Critical couplings of the well (2 + r)e^(−r), from Birman–Schwinger traces

In the continuum in three dimensions, H = −∇² − g v(r) (ħ = 1, mass ½), with v(r) = (2 + r)e^(−r). Bound states with ℓ = 0 appear at couplings g₁ < g₂ < …. Bound the first two from the sums Tₙ = Σⱼ gⱼ⁻ⁿ, then repeat for v multiplied by e^(−r) and for v multiplied by r.

Bounds are rounded outwards (lower ones down, upper ones up). Percentages come from the printed numbers.

At zero energy the reduced radial function obeys f″ = −g v f. Starting from f(∞) = 1, it is regular when the Jost function D(g) = f(0) vanishes. In f = Σ(−g)ⁿfₙ, with f₀ = 1, each fₙ₊₁ is v fₙ integrated twice from infinity. With D = Σ(−g)ⁿdₙ:

v f₀ = (2 + r)e^(−r)
f₁ = (4 + r)e^(−r)
d₁ = 4
v f₁ = (8 + 6r + r²)e^(−2r)
f₂ = (31/8 + 2r + r²/4)e^(−2r)
d₂ = 31/8 = 3.875
v f₂ = (31/4 + 63r/8 + 5r²/2 + r³/4)e^(−3r)
f₃ = (134/81 + 281r/216 + r²/3 + r³/36)e^(−3r)
d₃ = 134/81 ≈ 1.654321
v f₃ = (268/81 + 1379r/324 + 425r²/216 + 7r³/18 + r⁴/36)e^(−4r)
f₄ = (65665/165888 + 8687r/20736 + 1129r²/6912 + r³/36 + r⁴/576)e^(−4r)
d₄ = 65665/165888 ≈ 0.3958394
d₅ ≈ 0.06050142

Decimals are shown rounded, and later steps use unrounded values. D is the determinant Π(1 − g/gⱼ) of a positive kernel, so T₁ = d₁, T₂ = d₁T₁ − 2d₂, and so on by Newton's identities:

T₂ = 16 − 31/4 = 33/4 = 8.25
T₃ = 33 − 31/2 + 134/27 = 1213/54 ≈ 22.46296
T₄ = 2426/27 − 1023/32 + 536/81 − 65665/41472 = 869765/13824 ≈ 62.91703
T₅ ≈ 176.9914

Positivity means Tₙ^(−1/n) < g₁ < Tₙ₋₁/Tₙ. By Bonferroni's inequalities, the first zero of D cut off at order n is a lower bound for odd n and an upper one for even n. A validated node count gives 0.35516188 < g₁ < 0.35516189, and brackets give each printed bound's relative error, from the middle of that interval.

n | Tₙ^(−1/n) | Tₙ₋₁/Tₙ | zero at order n
1 | 0.250 (30%) | none | 0.250 (30%)
2 | 0.3481 (2.0%) | 0.485 (37%) | 0.425 (20%)
3 | 0.35441 (0.21%) | 0.368 (3.6%) | 0.3519 (0.92%)
4 | 0.355065 (0.027%) | 0.3571 (0.55%) | 0.35535 (0.053%)
5 | 0.355148 (0.0039%) | 0.35549 (0.092%) | 0.3551549 (0.0020%)

Four traces also define a 2×2 Ritz problem, (T₁ − gT₂)(T₃ − gT₄) = (T₂ − gT₃)², or g² − 4.581844g + 1.504709 = 0. Its roots G₁ ≈ 0.35608 and G₂ ≈ 4.2258 give g₁ ≤ 0.35608, 2.1 times closer than T₃/T₄, and g₂ ≤ 4.23. Taking G₂⁻⁴ ≈ 0.00314 out of T₄ raises that trace's bound from 0.3550650 to g₁ ≥ 0.3550694, which removes 4.5% of its error. Taking G₁⁻² ≈ 7.8869 out of T₂ gives g₂ ≥ 1.65, which is 16% below the node count's g₂ ≈ 1.9682.

For v multiplied by e^(−r):
v f₀ = (2 + r)e^(−2r)
f₁ = (3/4 + r/4)e^(−2r)
d₁ = 3/4 = 0.75
v f₁ = (3/2 + 5r/4 + r²/4)e^(−4r)
f₂ = (71/512 + 3r/32 + r²/64)e^(−4r)
d₂ = 71/512 ≈ 0.1386719
v f₂ = (71/256 + 167r/512 + r²/8 + r³/64)e^(−6r)
f₃ = (1883/165888 + 641r/55296 + r²/256 + r³/2304)e^(−6r)
d₃ = 1883/165888 ≈ 0.01135103
d₄ = 118171/226492416
T₂ = 9/16 − 71/256 = 73/256 ≈ 0.2851563
T₃ = 219/1024 − 213/2048 + 1883/55296 = 3979/27648 ≈ 0.1439164
T₄ = 3979/36864 − 5183/131072 + 1883/221184 − 118171/56623104 = 4236565/56623104 ≈ 0.07482043
Then g² − 24.17723g + 42.69345 = 0, so 1.91205 ≤ g₁ ≤ 1.9181 and, from T₂, 8.6 ≤ g₂ ≤ 22.3.

For v multiplied by r:
v f₀ = (2r + r²)e^(−r)
f₁ = (10 + 6r + r²)e^(−r)
d₁ = 10
v f₁ = (20r + 22r² + 8r³ + r⁴)e^(−2r)
f₂ = (169/8 + 28r + 55r²/4 + 3r³ + r⁴/4)e^(−2r)
d₂ = 169/8 = 21.125
v f₂ = (169r/4 + 617r²/8 + 111r³/2 + 79r⁴/4 + 7r⁵/2 + r⁶/4)e^(−3r)
f₃ = (55169/2916 + 38521r/972 + 7291r²/216 + 2447r³/162 + 407r⁴/108 + r⁵/2 + r⁶/36)e^(−3r)
d₃ = 55169/2916 ≈ 18.91941
d₄ ≈ 9.325416
T₂ = 100 − 169/4 = 231/4 = 57.75
T₃ = 1155/2 − 845/4 + 55169/972 = 102791/243 ≈ 423.0082
T₄ = 1027910/243 − 39039/32 + 275845/1458 − 222764353/5971968 = 699385133/221184 ≈ 3162.006
Then g² − 1.959554g + 0.2438824 = 0, so 0.133355 ≤ g₁ ≤ 0.13357 and, from T₂, 0.768 ≤ g₂ ≤ 1.826.

In these two cases node counts give g₁ ≈ 1.91262 and 0.133372, and g₂ ≈ 10.302 and 0.89310, so g₂/g₁ goes from 5.54 to 5.39 and 6.70. Bargmann's 1/T₁ now falls short of g₁ by 30% and 25%, and T₂^(−1/2) by 2.1% and 1.3%.